From DQG towards DQG+T1+T2, one inequality at a time: HPNPH with P–N at 2.3 Å, (7e, 7o)

The model geometry is C2, with these bond lengths in Å: each P–N 1.61; P1–H1, P2–H2 1.44. Angles: P2–N–P1 144°, H1–P1–N 98°. Dihedral: P2–N–P1–H1 −156°. From there P1–N and P2–N are set to 2.3 Å, the pieces moving rigidly. H is the Coulomb Hamiltonian of 7 electrons in the 7 natural orbitals of a ²A CASSCF/cc-pVDZ solution, with 16 inner orbitals (9 a, 7 b) kept full. This finite model is defined by its integrals in double precision, and its lower bounds say nothing about the continuum.

Orbitals (C2 labels; main atomic weights):
1 (b): σ(P–N); N 2p 52%, P 3p 46%
2 (a): mixed; N 2p 59%, P 3p 40%
3 (b): π(P–N); N 2p 51%, P 3p 49%
4 (a): nonbonding; P 3p 99%
5 (b): π*(P–N); P 3p 51%, N 2p 49%
6 (a): σ*(P–N); P 3p 56%, N 2p 37%
7 (b): σ*(P–N); P 3p 52%, N 2p 46%

The determinant Φ with occupations |2221000⟩ and unpaired spins up lies at −736.7015 hartree. E is H's lowest doublet eigenvalue, in millihartree (mEh) from there, and −E will be called the correlation energy. Starting from the DQG lower bound, how much does each short violated inequality of type T1 or T2 buy?

Energy bounds are rounded outwards (lower ones down, upper ones up). The gaps and percentages that follow come from the printed numbers.

⟨H⟩ is linear in the one- and two-electron density matrices (the moments), so its minimum under conditions that every state obeys is a lower bound, here certified in interval arithmetic. The minimizing moments are called the optimum. With annihilators a, occupations n = a†a and their total N, ⟨B†B⟩ ≥ 0 for any linear combination B of monomials aa (D), a†a† (Q) or a†a (G). For aaa (T1) or a†aa (T2), the three-electron terms cancel in ⟨B†B + BB†⟩ ≥ 0. With S_z = S = 1/2, the sum rules are ⟨X(N↑ − 4)⟩ = ⟨X(N↓ − 3)⟩ = ⟨XS₊⟩ = 0 for X = 1 or a†a.

Full CI (392 ²A functions) gives a state Ψ with the leading weights |2221000⟩ 0.481, |2211100⟩ 0.119, |2201200⟩ 0.094, |2111110⟩ 0.054, |2021020⟩ 0.044, |1121011⟩ 0.031 and occupations 1.825, 1.662, 1.476, 1.001, 0.526, 0.344, 0.166. With such a weight, Φ may lie well above the Hartree–Fock determinant, which would make relative gaps look smaller. Another doublet lies only about 22 mEh higher, so an optimum may resemble a mixture of states more than Ψ. Ψ proves E ≤ −272.24 and is numerically exact, so a lower bound's gap to that is its own slack. DQG gives E ≥ −293.19, a gap of 7.7% of the correlation energy, and DQG+T1+T2 gives E ≥ −275.54 (1.2%, in 6.3 s). Each step below finds a few monomials that expose a violation in the last optimum, imposes the condition on all their combinations (a small block of its matrix), and minimizes again. Progress is given as a share of the way from DQG to DQG+T1+T2. Moments are uncertified, and those of the DQG optimum include the occupations 1.825, 1.635, 1.530, 1.010, 0.493, 0.343, 0.165.

Step 1. The optimum violates T2 on orbitals 1 [σ(P–N)] and 6, 7 [σ*(P–N)]. Take B₁ = a†₁↓a₇↑a₆↑ and B₂ = a†₆↓a₇↑a₁↑ (braces are anticommutators).
rounded mean of | Ψ | DQG
{B₁†, B₁} = (1−n₁↓)n₆↑n₇↑ + n₁↓(1−n₆↑)(1−n₇↑) = n₁↓ − n₁↓n₆↑ − n₁↓n₇↑ + n₆↑n₇↑ | 0.751 | 0.777
{B₂†, B₂} = n₁↑(1−n₆↓)n₇↑ + (1−n₁↑)n₆↓(1−n₇↑) | 0.021 | −0.003
{B₁†, B₂} = −[n₇↑ + (1−n₇↑)]a†₆↑a†₆↓a₁↓a₁↑ = −a†₆↑a†₆↓a₁↓a₁↑ | 0.062 | 0.091
The last column's −0.003 for B₂ is already impossible, and the cross term makes it worse. For B = B₁ − 6B₂, ⟨B†B + BB†⟩ = 0.777 − 36×0.003 − 12×0.091 = −0.423, against 0.763 in Ψ. Then E ≥ −293.11, up by 0.08, and 0.5% of the way.

Step 2. The optimum violates T1 on orbitals 1 [σ(P–N)], 2 [mixed] and 6, 7 [σ*(P–N)]. Take B₁ = a₇↓a₂↓a₁↓ and B₂ = a₇↓a₆↓a₁↓.
rounded mean of | Ψ | after step 1
{B₁†, B₁} = n₁↓n₂↓n₇↓ + (1−n₁↓)(1−n₂↓)(1−n₇↓) = 1 − n₁↓ − n₂↓ − n₇↓ + n₁↓n₂↓ + n₁↓n₇↓ + n₂↓n₇↓ | 0.010 | 0.003
{B₂†, B₂} = n₁↓n₆↓n₇↓ + (1−n₁↓)(1−n₆↓)(1−n₇↓) | 0.013 | 0.001
{B₁†, B₂} = [n₁↓n₇↓ − (1−n₁↓)(1−n₇↓)]a†₂↓a₆↓ = −(1 − n₁↓ − n₇↓)a†₂↓a₆↓ | 0.001 | 0.012
In the last column the cross term's size exceeds the Cauchy–Schwarz limit √(0.003×0.001) = 0.002. For B = B₁ − B₂, ⟨B†B + BB†⟩ = 0.003 + 0.001 − 2×0.012 = −0.020, against 0.021 in Ψ. Then E ≥ −293.06, up by 0.05, and 0.7% of the way.

Step 3. The optimum violates T1 on orbitals 3 [π(P–N)], 4 [nonbonding] and 5 [π*(P–N)]. Take B₁ = a₅↓a₅↑a₄↑ and B₂ = a₅↑a₄↓a₃↑.
rounded mean of | Ψ | after step 2
{B₁†, B₁} = n₄↑n₅↑n₅↓ + (1−n₄↑)(1−n₅↑)(1−n₅↓) = 1 − n₄↑ − n₅↑ − n₅↓ + n₄↑n₅↑ + n₄↑n₅↓ + n₅↑n₅↓ | 0.160 | 0.105
{B₂†, B₂} = n₃↑n₄↓n₅↑ + (1−n₃↑)(1−n₄↓)(1−n₅↑) | 0.123 | 0.083
{B₁†, B₂} = −[n₅↑ + (1−n₅↑)]a†₄↑a†₅↓a₄↓a₃↑ = −a†₄↑a†₅↓a₄↓a₃↑ | −0.134 | −0.103
In the last column the cross term's size exceeds the Cauchy–Schwarz limit √(0.105×0.083) = 0.093. For B = B₁ + B₂, ⟨B†B + BB†⟩ = 0.105 + 0.083 − 2×0.103 = −0.018, against 0.015 in Ψ. Then E ≥ −293.05, up by 0.01, and 0.8% of the way.

Step 4. The optimum violates T1 on orbitals 1 [σ(P–N)] and 6, 7 [σ*(P–N)]. Take B₁ = a₆↓a₆↑a₁↑ and B₂ = a₇↓a₇↑a₁↑.
rounded mean of | Ψ | after step 3
{B₁†, B₁} = n₁↑n₆↑n₆↓ + (1−n₁↑)(1−n₆↑)(1−n₆↓) = 1 − n₁↑ − n₆↑ − n₆↓ + n₁↑n₆↑ + n₁↑n₆↓ + n₆↑n₆↓ | 0.113 | 0.087
{B₂†, B₂} = n₁↑n₇↑n₇↓ + (1−n₁↑)(1−n₇↑)(1−n₇↓) | 0.009 | 0.003
{B₁†, B₂} = [n₁↑ + (1−n₁↑)]a†₆↑a†₆↓a₇↓a₇↑ = a†₆↑a†₆↓a₇↓a₇↑ | 0.022 | 0.034
In the last column the cross term's size exceeds the Cauchy–Schwarz limit √(0.087×0.003) = 0.016. For B = B₁ − 2B₂, ⟨B†B + BB†⟩ = 0.087 + 4×0.003 − 4×0.034 = −0.037, against 0.061 in Ψ. Then E ≥ −292.95, up by 0.10, and 1.4% of the way.

Step 5. The optimum violates T1 on orbitals 1 [σ(P–N)] and 6, 7 [σ*(P–N)]. Take B₁ = a₆↓a₆↑a₁↓ and B₂ = a₇↓a₇↑a₁↓.
rounded mean of | Ψ | after step 4
{B₁†, B₁} = n₁↓n₆↑n₆↓ + (1−n₁↓)(1−n₆↑)(1−n₆↓) = 1 − n₁↓ − n₆↑ − n₆↓ + n₁↓n₆↑ + n₁↓n₆↓ + n₆↑n₆↓ | 0.115 | 0.090
{B₂†, B₂} = n₁↓n₇↑n₇↓ + (1−n₁↓)(1−n₇↑)(1−n₇↓) | 0.010 | 0.002
{B₁†, B₂} = [n₁↓ + (1−n₁↓)]a†₆↑a†₆↓a₇↓a₇↑ = a†₆↑a†₆↓a₇↓a₇↑ | 0.022 | 0.031
In the last column the cross term's size exceeds the Cauchy–Schwarz limit √(0.090×0.002) = 0.013. For B = B₁ − 2B₂, ⟨B†B + BB†⟩ = 0.090 + 4×0.002 − 4×0.031 = −0.026, against 0.067 in Ψ. Then E ≥ −292.88, up by 0.07, and 1.8% of the way.

Step 6. The optimum violates T1 on orbitals 1 [σ(P–N)], 2 [mixed] and 6, 7 [σ*(P–N)]. Take B₁ = a₇↑a₆↑a₁↑ and B₂ = a₇↑a₂↑a₁↑.
rounded mean of | Ψ | after step 5
{B₁†, B₁} = n₁↑n₆↑n₇↑ + (1−n₁↑)(1−n₆↑)(1−n₇↑) = 1 − n₁↑ − n₆↑ − n₇↑ + n₁↑n₆↑ + n₁↑n₇↑ + n₆↑n₇↑ | 0.009 | 0.001
{B₂†, B₂} = n₁↑n₂↑n₇↑ + (1−n₁↑)(1−n₂↑)(1−n₇↑) | 0.014 | −0.001
{B₁†, B₂} = [n₁↑n₇↑ − (1−n₁↑)(1−n₇↑)]a†₆↑a₂↑ = −(1 − n₁↑ − n₇↑)a†₆↑a₂↑ | 0.001 | 0.008
The last column's −0.001 for B₂ is already impossible, and the cross term makes it worse. For B = B₁ − B₂, ⟨B†B + BB†⟩ = 0.001 − 0.001 − 2×0.008 = −0.016, against 0.021 in Ψ. Then E ≥ −292.83, up by 0.05, and 2.0% of the way.

Step 7. The optimum violates T1 on orbitals 1 [σ(P–N)], 2 [mixed] and 6, 7 [σ*(P–N)]. Take B₁ = a₇↑a₂↓a₁↑ and B₂ = a₆↑a₂↓a₂↑.
rounded mean of | Ψ | after step 6
{B₁†, B₁} = n₁↑n₂↓n₇↑ + (1−n₁↑)(1−n₂↓)(1−n₇↑) = 1 − n₁↑ − n₂↓ − n₇↑ + n₁↑n₂↓ + n₁↑n₇↑ + n₂↓n₇↑ | 0.042 | 0.020
{B₂†, B₂} = n₂↑n₂↓n₆↑ + (1−n₂↑)(1−n₂↓)(1−n₆↑) | 0.010 | 0.007
{B₁†, B₂} = [n₂↓ + (1−n₂↓)]a†₁↑a†₇↑a₆↑a₂↑ = a†₁↑a†₇↑a₆↑a₂↑ | 0.015 | 0.021
In the last column the cross term's size exceeds the Cauchy–Schwarz limit √(0.020×0.007) = 0.012. For B = B₁ − B₂, ⟨B†B + BB†⟩ = 0.020 + 0.007 − 2×0.021 = −0.015, against 0.022 in Ψ. Then E ≥ −292.80, up by 0.03, and 2.2% of the way.

Step 8. The optimum violates T1 on orbitals 3 [π(P–N)], 4 [nonbonding] and 5 [π*(P–N)]. Take B₁ = a₅↓a₅↑a₄↑ and B₂ = a₅↓a₄↑a₃↑.
rounded mean of | Ψ | after step 7
{B₁†, B₁} = n₄↑n₅↑n₅↓ + (1−n₄↑)(1−n₅↑)(1−n₅↓) = 1 − n₄↑ − n₅↑ − n₅↓ + n₄↑n₅↑ + n₄↑n₅↓ + n₅↑n₅↓ | 0.160 | 0.111
{B₂†, B₂} = n₃↑n₄↑n₅↓ + (1−n₃↑)(1−n₄↑)(1−n₅↓) | 0.046 | 0.016
{B₁†, B₂} = −[n₄↑n₅↓ − (1−n₄↑)(1−n₅↓)]a†₅↑a₃↑ = (1 − n₄↑ − n₅↓)a†₅↑a₃↑ | 0.063 | 0.052
In the last column the cross term's size exceeds the Cauchy–Schwarz limit √(0.111×0.016) = 0.042. For B = B₁ − 2B₂, ⟨B†B + BB†⟩ = 0.111 + 4×0.016 − 4×0.052 = −0.033, against 0.092 in Ψ. Then E ≥ −292.79, up by 0.01, and 2.3% of the way.

Some later steps, taken in the same way:
step | type | the block's lowest eigenvalue | E ≥ | of the way | gap over −E
10 | T1 | −0.0092 | −292.68 | 2.9% | 7.5%
15 | T1 | −0.0087 | −292.51 | 3.9% | 7.4%
20 | T1 | −0.0070 | −292.34 | 4.8% | 7.4%
30 | T1 | −0.0037 | −292.11 | 6.1% | 7.3%
40 | T1 | −0.0057 | −291.99 | 6.8% | 7.3%

At step 10, withdrawing the block of step 1, 2, 3, 4, 5, 6, 7 or 8 would cost under 0.01, 0.06, 0.02, 0.08, 0.05, 0.04, 0.04 or under 0.01 mEh. After step 40, the whole matrices still have an eigenvalue of −0.037 in T1 and −0.047 in T2.